A Schur complement for Rydberg atoms with blockade on a triangle with a tail

The bonds ⟨ij⟩ are 1–2, 1–3, 2–3, 3–4. Each atom is 0 or 1 (excited, at energy δ), and bonded atoms are never both excited. Each allowed flip has amplitude −g. Enclose the lowest eigenvalue E₀ for
  (a) g = 1; δ = −4
  (b) g = 1; δ = 1
  (c) g = 1; δ = 2
  (d) g = 1; δ = 4

Bounds, including intermediate ones, are rounded outwards (lower ones down, upper ones up). Percentages come from the rounded numbers as printed.

(a) No off-diagonal element is positive, so by Perron–Frobenius some ground state is nonnegative and has every symmetry. Up to the site permutation (1 2), the amplitudes (with their weights) are ψ₁ on 0000 (1), ψ₂ on 1000 (2), ψ₃ on 0010 (1), ψ₄ on 0001 (1), ψ₅ on 1001 (2). The weight w counts the configurations that share an amplitude. H is symmetric for the squared norm Σ wψ², and ⟨H⟩ = Σ wψ(Hψ)/Σ wψ². On the amplitudes, H acts as
  (Hψ)₁ = −2ψ₂ − ψ₃ − ψ₄
  (Hψ)₂ = −ψ₁ − 4ψ₂ − ψ₅
  (Hψ)₃ = −ψ₁ − 4ψ₃
  (Hψ)₄ = −ψ₁ − 4ψ₄ − 2ψ₅
  (Hψ)₅ = −ψ₂ − ψ₄ − 8ψ₅

Single out ψ₅, which has the lowest diagonal entry. Call its index a, and write Hₐₖ for the coefficient of ψₖ in (Hψ)ₐ. The block Q of the other amplitudes has no positive off-diagonal element. So for any positive vector u, it exceeds the diagonal matrix of the ratios dₖ = (Qu)ₖ/uₖ by a sum of squares. Eliminating those amplitudes then proves H ≥ E, if E is below every dₖ and Σₖ HₐₖHₖₐ/(dₖ − E) ≤ Hₐₐ − E. With u = (1, …, 1) the ratios are −4, −5, −5, −5, and E = −8.8 passes:
  1/(−5 + 8.8) + 2/(−5 + 8.8) ≤ 0.7895 ≤ −8 + 8.8 = 0.8.

With u = (2, 3, 1, 6) the ratios are −13/2, −14/3, −6, −13/3, and E = −8.71 passes:
  1/(−14/3 + 8.71) + 2/(−13/3 + 8.71) ≤ 0.7043 ≤ −8 + 8.71 = 0.71.

For an upper bound, ψ = (3, 6, 1, 11, 25) has Hψ = (−24, −52, −7, −97, −217) and ⟨H⟩ = (−72 − 624 − 7 − 1067 − 10850)/(9 + 72 + 1 + 121 + 1250) ≤ −8.6854. Second-order perturbation theory, Hₐₐ − Σₖ HₐₖHₖₐ/(Hₖₖ − Hₐₐ), gives −8 − 1/4 − 1/2 = −8.75, provably too low.

Hence −8.71 ≤ E₀ ≤ −8.6854, a gap of 3.6% of the trial energy's depth below the best unsymmetrized configuration (at −8). Numerically (uncertified) E₀ ≈ −8.6866, so the lower bound has 95% of the slack.

(b) Now
  (Hψ)₁ = −2ψ₂ − ψ₃ − ψ₄
  (Hψ)₂ = −ψ₁ + ψ₂ − ψ₅
  (Hψ)₃ = −ψ₁ + ψ₃
  (Hψ)₄ = −ψ₁ + ψ₄ − 2ψ₅
  (Hψ)₅ = −ψ₂ − ψ₄ + 2ψ₅

Single out ψ₁. With u = (1, …, 1) the ratios are 0, 1, −1, 0, and E = −2.14 passes:
  2/(0 + 2.14) + 1/(1 + 2.14) + 1/(−1 + 2.14) ≤ 2.1303 ≤ 2.14.

With u = (5, 4, 6, 3) the ratios are 2/5, 1, 0, −5/3, and E = −1.82 passes:
  2/(2/5 + 1.82) + 1/(1 + 1.82) + 1/(0 + 1.82) ≤ 1.8050 ≤ 1.82.

For an upper bound, ψ = (11, 5, 4, 6, 3) has Hψ = (−20, −9, −7, −11, −5) and ⟨H⟩ = (−220 − 90 − 28 − 66 − 30)/(121 + 50 + 16 + 36 + 18) = −434/241 ≤ −1.8008. Second-order perturbation theory gives −2 − 1 − 1 = −4, provably too low.

Hence −1.82 ≤ E₀ ≤ −1.8008, a gap of 1.1% of the trial energy's depth below the best unsymmetrized configuration (at 0). Numerically E₀ ≈ −1.8013, so the lower bound has 97% of the slack.

(c) Now
  (Hψ)₁ = −2ψ₂ − ψ₃ − ψ₄
  (Hψ)₂ = −ψ₁ + 2ψ₂ − ψ₅
  (Hψ)₃ = −ψ₁ + 2ψ₃
  (Hψ)₄ = −ψ₁ + 2ψ₄ − 2ψ₅
  (Hψ)₅ = −ψ₂ − ψ₄ + 4ψ₅

Single out ψ₁. With u = (1, …, 1) the ratios are 1, 2, 0, 2, and E = −1.65 passes:
  2/(1 + 1.65) + 1/(2 + 1.65) + 1/(0 + 1.65) ≤ 1.6348 ≤ 1.65.

With u = (2, 2, 3, 1) the ratios are 3/2, 2, 4/3, −1, and E = −1.37 passes:
  2/(3/2 + 1.37) + 1/(2 + 1.37) + 1/(4/3 + 1.37) ≤ 1.3636 ≤ 1.37.

For an upper bound, ψ = (21, 7, 6, 8, 3) has Hψ = (−28, −10, −9, −11, −3) and ⟨H⟩ = (−588 − 140 − 54 − 88 − 18)/(441 + 98 + 36 + 64 + 18) = −296/219 ≤ −1.3515. Second-order perturbation theory gives −1 − 1/2 − 1/2 = −2, provably too low.

Hence −1.37 ≤ E₀ ≤ −1.3515, a gap of 1.4% of the trial energy's depth below the best unsymmetrized configuration (at 0). Numerically E₀ ≈ −1.3527, so the lower bound has 94% of the slack.

(d) Now
  (Hψ)₁ = −2ψ₂ − ψ₃ − ψ₄
  (Hψ)₂ = −ψ₁ + 4ψ₂ − ψ₅
  (Hψ)₃ = −ψ₁ + 4ψ₃
  (Hψ)₄ = −ψ₁ + 4ψ₄ − 2ψ₅
  (Hψ)₅ = −ψ₂ − ψ₄ + 8ψ₅

Single out ψ₁. With u = (1, …, 1) the ratios are 3, 4, 2, 6, and E = −1.03 passes:
  2/(3 + 1.03) + 1/(4 + 1.03) + 1/(2 + 1.03) ≤ 1.0252 ≤ 1.03.

With u = (2, 2, 2, 1) the ratios are 7/2, 4, 3, 4, and E = −0.92 passes:
  2/(7/2 + 0.92) + 1/(4 + 0.92) + 1/(3 + 0.92) ≤ 0.9109 ≤ 0.92.

For an upper bound, ψ = (18, 4, 4, 4, 1) has Hψ = (−16, −3, −2, −4, 0) and ⟨H⟩ = (−288 − 24 − 8 − 16)/(324 + 32 + 16 + 16 + 2) = −56/65 ≤ −0.8615. Second-order perturbation theory gives −1/2 − 1/4 − 1/4 = −1, provably too low.

Hence −0.92 ≤ E₀ ≤ −0.8615, a gap of 6.8% of the trial energy's depth below the best unsymmetrized configuration (at 0). Numerically E₀ ≈ −0.8635, so the lower bound has 97% of the slack.